Charge transfer with three strictly correlated electrons on 9 sites of a triangular lattice

A finite lattice model has three electrons, at most one per site. Along two unit vectors at 60°, the sites are A (1,0), B (0,2), C (4,0), D (4,1), E (3,2), F (4,2), G (5,2), H (3,3), J (4,3):

  A     C
         D
  B     E F G
         H J

The Coulomb pair energy 60/r is rounded to w = 60, 35, 30, 23, 20, 17, 17, 15, 14, 13, 12, 12, 11 at squared distances r² = 1, 3, 4, 7, 9, 12, 13, 16, 19, 21, 25, 27, 28. For 0 ≤ x ≤ 0.5 the mean occupations are ρ = A x, B x, C 0.25, D 0.5 − x, E 1 − x, F 0.4, G 0.2, H 0.4, J 0.25. A plan is a mixture of configurations (lists of occupied sites) with these means, and V(x) is the least mean repulsion of any plan.

The pair energies are
   B  C  D  E  F  G  H  J
A 35 20 17 17 14 11 14 12
B    17 17 20 15 12 17 13
C       60 35 30 23 23 20
D          60 60 35 35 30
E             60 30 60 35
F                60 60 60
G                   35 60
H                      60

Lower bounds. For a potential u on the sites, let c be the least of repulsion minus summed u over the 84 configurations. Averaging over a plan gives V(x) ≥ c + Σ u_i ρ_i(x), a line of slope u_A + u_B − u_D − u_E. Each u below is optimal at the stated x, and a configuration that attains c is in brackets.
1. At x = 0, u = (0, 4, 34, 89, 114, 114, 59, 89, 59) has c = 91 − 228 = −137 (AEF) and Σuρ = 274.75 − 199x, so V ≥ 137.75 − 199x.
2. At x = 0.5, u = (0, 4, 25, 37, 58, 60, 27, 55, 33) has c = 91 − 118 = −27 (AEF) and Σuρ = 142.4 − 91x, so V ≥ 115.4 − 91x.
3. Lines 1 and 2 cross at x ≈ 0.21, where u = (0, 4, 33, 68, 88, 83, 40, 77, 49) has c = 91 − 171 = −80 (AEF) and Σuρ = 214.5 − 152x, so V ≥ 134.5 − 152x.
4. Lines 1 and 3 cross at x ≈ 0.07, where u = (0, 4, 34, 76, 96, 96, 46, 84, 54) has c = 91 − 192 = −101 (AEF) and Σuρ = 237.2 − 168x, so V ≥ 136.2 − 168x.
5. Lines 2 and 3 cross at x ≈ 0.31, where u = (0, 4, 26, 51, 71, 73, 40, 67, 46) has c = 91 − 144 = −53 (AEF) and Σuρ = 178.5 − 118x, so V ≥ 125.5 − 118x.
6. Lines 3 and 4 cross at x ≈ 0.11, where u = (0, 4, 34, 71, 91, 86, 41, 79, 49) has c = 91 − 177 = −86 (AEF) and Σuρ = 221.45 − 158x, so V ≥ 135.45 − 158x.
7. Lines 3 and 5 cross at x ≈ 0.26, where u = (0, 4, 26, 61, 81, 83, 40, 77, 56) has c = 91 − 164 = −73 (AEF) and Σuρ = 204 − 138x, so V ≥ 131 − 138x.
8. Lines 2 and 5 cross at x ≈ 0.37, where u = (0, 4, 26, 45, 71, 67, 34, 67, 40) has c = 91 − 138 = −47 (AEF) and Σuρ = 170.4 − 112x, so V ≥ 123.4 − 112x.
9. Lines 3 and 6 cross at x ≈ 0.16, where u = (0, 4, 34, 69, 89, 84, 41, 77, 49) has c = 91 − 173 = −82 (AEF) and Σuρ = 216.85 − 154x, so V ≥ 134.85 − 154x.
10. Lines 2 and 8 cross at x ≈ 0.38, where u = (0, 4, 25, 37, 63, 60, 27, 60, 33) has c = 91 − 123 = −32 (AEF) and Σuρ = 149.4 − 96x, so V ≥ 117.4 − 96x.

Upper bounds. At both ends, and wherever the highest line changes, a plan attains it:
x = 0: 0.25 CEF + 0.25 DEH + 0.25 DEJ + 0.1 EFG + 0.1 EGH + 0.05 EFH costs 0.25·125 + 0.25·155 + 0.25·125 + 0.1·150 + 0.1·125 + 0.05·180 = 137.75.
Lines 1 and 4, x = 1.55/31 = 0.05: 0.25 CEF + 0.25 DEJ + 0.2 EGH + 0.15 DEH + 0.05 AEF + 0.05 BEF + 0.05 DFH costs 0.25·125 + 0.25·125 + 0.2·125 + 0.15·155 + 0.05·91 + 0.05·95 + 0.05·155 = 127.8.
Lines 4 and 6, x = 0.75/10 = 0.075: 0.25 DEJ + 0.2 CEF + 0.175 EGH + 0.15 DEH + 0.075 AEF + 0.075 BEF + 0.05 CFH + 0.025 DGH costs 0.25·125 + 0.2·125 + 0.175·125 + 0.15·155 + 0.075·91 + 0.075·95 + 0.05·113 + 0.025·105 = 123.6.
Lines 6 and 9, x = 0.6/4 = 0.15: 0.25 DEJ + 0.15 AEF + 0.15 BEF + 0.15 CEH + 0.1 DGH + 0.1 EGH + 0.05 CEF + 0.05 CFH costs 0.25·125 + 0.15·91 + 0.15·95 + 0.15·118 + 0.1·105 + 0.1·125 + 0.05·125 + 0.05·113 = 111.75.
Lines 9 and 3, x = 0.35/2 = 0.175: 0.2 DEJ + 0.175 AEF + 0.175 BEF + 0.15 CEH + 0.125 DGH + 0.075 EGH + 0.05 CEJ + 0.05 CFH costs 0.2·125 + 0.175·91 + 0.175·95 + 0.15·118 + 0.125·105 + 0.075·125 + 0.05·90 + 0.05·113 = 107.9.
Lines 3 and 7, x = 3.5/14 = 0.25: 0.25 AEF + 0.2 CEJ + 0.15 BDH + 0.15 EGH + 0.1 BEF + 0.05 CFH + 0.05 DEJ + 0.05 DGH costs 0.25·91 + 0.2·90 + 0.15·69 + 0.15·125 + 0.1·95 + 0.05·113 + 0.05·125 + 0.05·105 = 96.5.
Lines 7 and 5, x = 5.5/20 = 0.275: 0.275 AEF + 0.2 CEJ + 0.15 BDH + 0.125 EGH + 0.075 BEF + 0.075 DGH + 0.05 BEJ + 0.05 CFH costs 0.275·91 + 0.2·90 + 0.15·69 + 0.125·125 + 0.075·95 + 0.075·105 + 0.05·68 + 0.05·113 = 93.05.
Lines 5 and 8, x = 2.1/6 = 0.35: 0.2 AEF + 0.2 BEJ + 0.2 CFH + 0.15 AEG + 0.15 BDH + 0.05 CEJ + 0.05 EGH costs 0.2·91 + 0.2·68 + 0.2·113 + 0.15·58 + 0.15·69 + 0.05·90 + 0.05·125 = 84.2.
Lines 8 and 10, x = 6/16 = 0.375: 0.25 BEJ + 0.25 CFH + 0.2 AEG + 0.15 AEF + 0.125 BDH + 0.025 AEH costs 0.25·68 + 0.25·113 + 0.2·58 + 0.15·91 + 0.125·69 + 0.025·91 = 81.4.
Lines 10 and 2, x = 2/5 = 0.4: 0.2 AEG + 0.2 BEJ + 0.2 CFH + 0.15 AEF + 0.1 BDH + 0.05 AEJ + 0.05 BCH + 0.05 BFH costs 0.2·58 + 0.2·68 + 0.2·113 + 0.15·91 + 0.1·69 + 0.05·64 + 0.05·57 + 0.05·92 = 79.
x = 0.5: 0.25 AEJ + 0.25 BFH + 0.2 AEG + 0.15 BCH + 0.1 BCF + 0.05 AEF costs 0.25·64 + 0.25·92 + 0.2·58 + 0.15·57 + 0.1·62 + 0.05·91 = 69.9.
Mixing neighbouring plans attains it in between, so V is exact throughout. Its greatest sag below its end-to-end chord is 7.38, and relative to that the largest gap was 88% with 2 lines, 22% with 3 or 4, 4.2% with 5, 2.8% with 6, 2.0% with 7 and 1.3% with 8 or 9.

At a kink two potentials are optimal, so their difference stops a combination of counts n from fluctuating:
x | slope | in every optimal plan
0.05 | −199 → −168 | 18n(EF) + 13n(DG) + 5n(HJ) = 36, and also n(DEFG) = 2
0.075 | −168 → −158 | n(ABC) − n(F) = 0
0.15 | −158 → −154 | n(DEFH) = 2
0.175 | −154 → −152 | n(ABHJ) = 1
0.25 | −152 → −138 | n(J) − n(CDE) = −1
0.275 | −138 → −118 | n(ABCG) = 1
0.35 | −118 → −112 | n(DFGJ) = 1
0.375 | −112 → −96 | 7n(AB) + 6n(C) − n(DE) = 6, and also n(ABC) = 1
0.4 | −96 → −91 | n(EH) = 1
For any bias b between −199 and −168, V(x) − bx is least at x = 0.05.